Temple and Schur bounds for V₂Cr₂ as a square with coupled diagonals

Sites 1, 3 are V⁴⁺ (s = 1/2); sites 2, 4 are Cr³⁺ (s = 3/2). H = Σ J Sᵢ·Sⱼ over 6 bonds (model values, cm⁻¹):
J = 120 on 1–3
J = 30 on 1–2, 1–4
J = 20 on 2–3
J = 15 on 3–4
J = 11 on 2–4
Bound E(S), the lowest energy of total spin S, and find the ground state's spin.

Bounds are rounded outwards (lower ones down, upper ones up), and the squared elements w and the terms of Schur's sum are rounded up. Errors and differences come from the printed numbers.

With S(…) summing spins, H is H₀ = 120 S₁·S₃ + 11 S₂·S₄ + 20 S(1,3)·S(2,4) plus V = 10 S₁·S₂ + 10 S₁·S₄ − 5 S₃·S₄. If S(1,3) and S(2,4) have spins a and b, H₀ has Kambe's levels ε = 50 a(a+1) − 4.5 b(b+1) + 10 S(S+1) − 131.25. Piece by piece,
  10 S₁·S(2,4) ≥ −10×(1/2)×(3 + 1) = −20
  −5 S₃·S₄ ≥ −5×(1/2)×(3/2) = −3.75
So V ≥ −20 − 3.75 = −23.75.

By Weyl, a sector's nth level is at least its nth ε − 23.75; ρ is this bound for n = 2. Its first Kambe state has ⟨H⟩ = η ≥ E, where each bond of V adds J × projection factors × the dot product of the groups it joins. V's squared elements w to other states follow from 6j symbols, and only nonzero ones are listed. Temple gives E ≥ η − Σw/(ρ − η) if η < ρ. The Schur complement gives E ≥ L if L < ρ and Σ w/(ε − 23.75 − L) ≤ η − L.

S = 1, 4 multiplets: (a, b) = (0, 1) at ε = −120.25, (1, 2) at −38.25, (1, 1) at −20.25, (1, 0) at −11.25.
  η = −120.25 + 0 + 0 + 0 = −120.25, and ρ = −62.
  To (1, 2) at −38.25: w = (10 − 10 − 5)²×1/2 = 12.5
  To (1, 1) at −20.25: w = (10 + 10 + 5)²×1/8 = 78.125
  To (1, 0) at −11.25: w = (10 − 10 − 5)²×5/16 = 7.8125
  Temple: E ≥ −120.25 − 98.4375/58.25 ≥ −121.94.
  Schur: L = −121.56 works, as 12.5/59.56 + 78.125/77.56 + 7.8125/86.56 ≤ 0.2099 + 1.0073 + 0.0903 = 1.3075 ≤ 1.31.

S = 0, 2 multiplets: (a, b) = (0, 0) at ε = −131.25, (1, 1) at −40.25.
  η = −131.25 + 0 + 0 + 0 = −131.25, and ρ = −64.
  To (1, 1) at −40.25: w = (10 − 10 − 5)²×15/16 < 23.44
  Temple: E ≥ −131.25 − 23.44/67.25 ≥ −131.60.
  Schur: L = −131.6 works, as 23.44/67.6 ≤ 0.347 ≤ 0.35.

S = 2, 4 multiplets: (a, b) = (0, 2) at ε = −98.25, (1, 3) at −25.25, (1, 2) at 1.75, (1, 1) at 19.75.
  η = −98.25 + 0 + 0 + 0 = −98.25, and ρ = −49.
  To (1, 3) at −25.25: w = (10 − 10 − 5)²×21/80 = 6.5625
  To (1, 2) at 1.75: w = (10 + 10 + 5)²×3/8 < 234.4
  To (1, 1) at 19.75: w = (10 − 10 − 5)²×3/10 = 7.5
  Temple: E ≥ −98.25 − 248.4625/49.25 ≥ −103.30.
  Schur: L = −101.41 works, as 6.5625/52.41 + 234.4/79.41 + 7.5/97.41 ≤ 0.126 + 2.952 + 0.077 = 3.155 ≤ 3.16.

Diagonalization certifies −121.305 ≤ E(1) ≤ −121.304. Errors from that upper end, relative to η − E ≈ −120.25 + 121.304 = 1.054, with Schur and Ritz keeping the lowest Kambe states exactly:
  Weyl: ≥ −144 (2153%)
  Temple: ≥ −121.94 (60%)
  1 state: ≥ −121.56 (24%), ≤ −120.25 (100%)
  2 states: ≥ −121.56 (24%), ≤ −120.42 (84%)
  3 states: ≥ −121.319 (1.4%), ≤ −121.250 (5.1%)
Second-order perturbation theory, −120.25 − 12.5/82 − 78.125/100 − 7.8125/109 ≈ −121.255, is too high by 4.6% of η − E.

For other spins Weyl gives E(3) ≥ −89 from (0, 3), E(4) ≥ 91 from (1, 3). So S = 0 is lowest, by between −121.305 + 131.25 = 9.945 and −121.304 + 131.6 = 10.296 cm⁻¹.